A one-dimensional complex A₂B with contact forces

The real line holds two bosons A of mass 3 and charge −1 and one particle B of mass 4 and charge 3. H = Σpᵢ²/2mᵢ + Σgᵢⱼδ(xᵢ − xⱼ) over three pairs (ħ = 1), with the charges' products g(AA) = 1 and g(AB) = −3. Is A₂B stable, and where is the bottom E of its spectrum?

Decimal bounds, including those on the margin of stability, are rounded outwards (lower ones down, upper ones up). Percentages come from the printed bounds.

A pair of reduced mass μ has the cusp exp(−κ|x|), with κ = −μg: κ(AA) = −1 × 3/2 = −3/2 and κ(AB) = 3 × 12/7 = 36/7. So AB is bound at −½ × 36/7 × 3 = −54/7.

Hall–Post: the internal kinetic energy is the sum of the pairs' relative ones with weights (mᵢ + mⱼ)/10, and each weight divides that pair's energy. Dropping the AA repulsion leaves E ≥ −2 × (54/7)/(7/10) = −1080/49 ≥ −22.0409.

Barta: E is at least the least Hψ/ψ of any positive ψ. The product ψ of the three cusps cancels every δ, and decays in each gap at the rate a = Σκ of the pairs spanning it. With vᵢ = −∂ᵢ ln ψ/mᵢ, the two orderings up to reflection have
ordering | a | v | Hψ/ψ = −Σ½mv² | probability
AAB | 51/14, 72/7 | −17/14, −31/14, 18/7 | −867/392 − 2883/392 − 648/49 = −4467/196 | 17/41
ABA | 51/14, 51/14 | −17/14, 0, 17/14 | −867/392 − 867/392 = −867/196 | 24/41
The least value, in AAB, proves E ≥ −4467/196 ≥ −22.7909. The probabilities go as 1/Πa, halved for ABA with no separate mirror image, and averaging gives E ≤ −13821/1148 ≤ −12.0391.

The v need not be a gradient. Squaring ∂ᵢ + mᵢvᵢ proves E ≥ −max Σ½mv² whenever the separation speeds of two neighbours, before and after their exchange, add up to at least −2g: −2 for AA and 6 for AB. The optimum rounds to this, with v reversed and negated in mirror images.
ordering | v | Σ½mv²
AAB | −0.83, −1.83, 2 | 14.0567
ABA | −2.17, 0, 2.17 | 14.1267
In AAB, for instance, AA has 2 × (−1) = −2 and AB has 3.83 + 2.17 = 6 with ABA. Hence E ≥ −14.1267.

For an upper bound, let the rate in a gap depend freely on the two groups that it separates: a = 4.8 for A–AB and 9.3 for B–A₂.
ordering | probability | v | Σ½mv² | contacts Σga
AAB | 0.5079 | −1.6, −1.5, 2.325 | 18.03 | 4.8 − 27.9 = −23.1
ABA | 0.4921 | −1.6, 0, 1.6 | 7.680 | −14.4 − 14.4 = −28.8
The unrounded entries give E ≤ −12.9695, and sums of 3, 8 and 24 such functions, with identical particles told apart and then symmetrized, give −13.2357, −13.2948 and −13.3076 (0.70 s).

Against E ≤ −13.3076, relative gaps are 66% for Hall–Post, 71% for Barta and 5.8% for the unrounded v, whose bound is −14.0834 (6 ms). Dropping the AA repulsion lowers that to −16.211. Uncertified, the optimum's multipliers (and the trial state) give probability 0.619 (0.543) to AAB and 0.381 (0.457) to ABA, while ⟨δ⟩ is 1.55 (2.20) for AA and 4.95 (4.80) for AB.

Thresholds are −54/7 for A + AB and 0 for B + A₂. So A₂B is stable, by at least 5.5933 and at most 6.3692, against A + AB.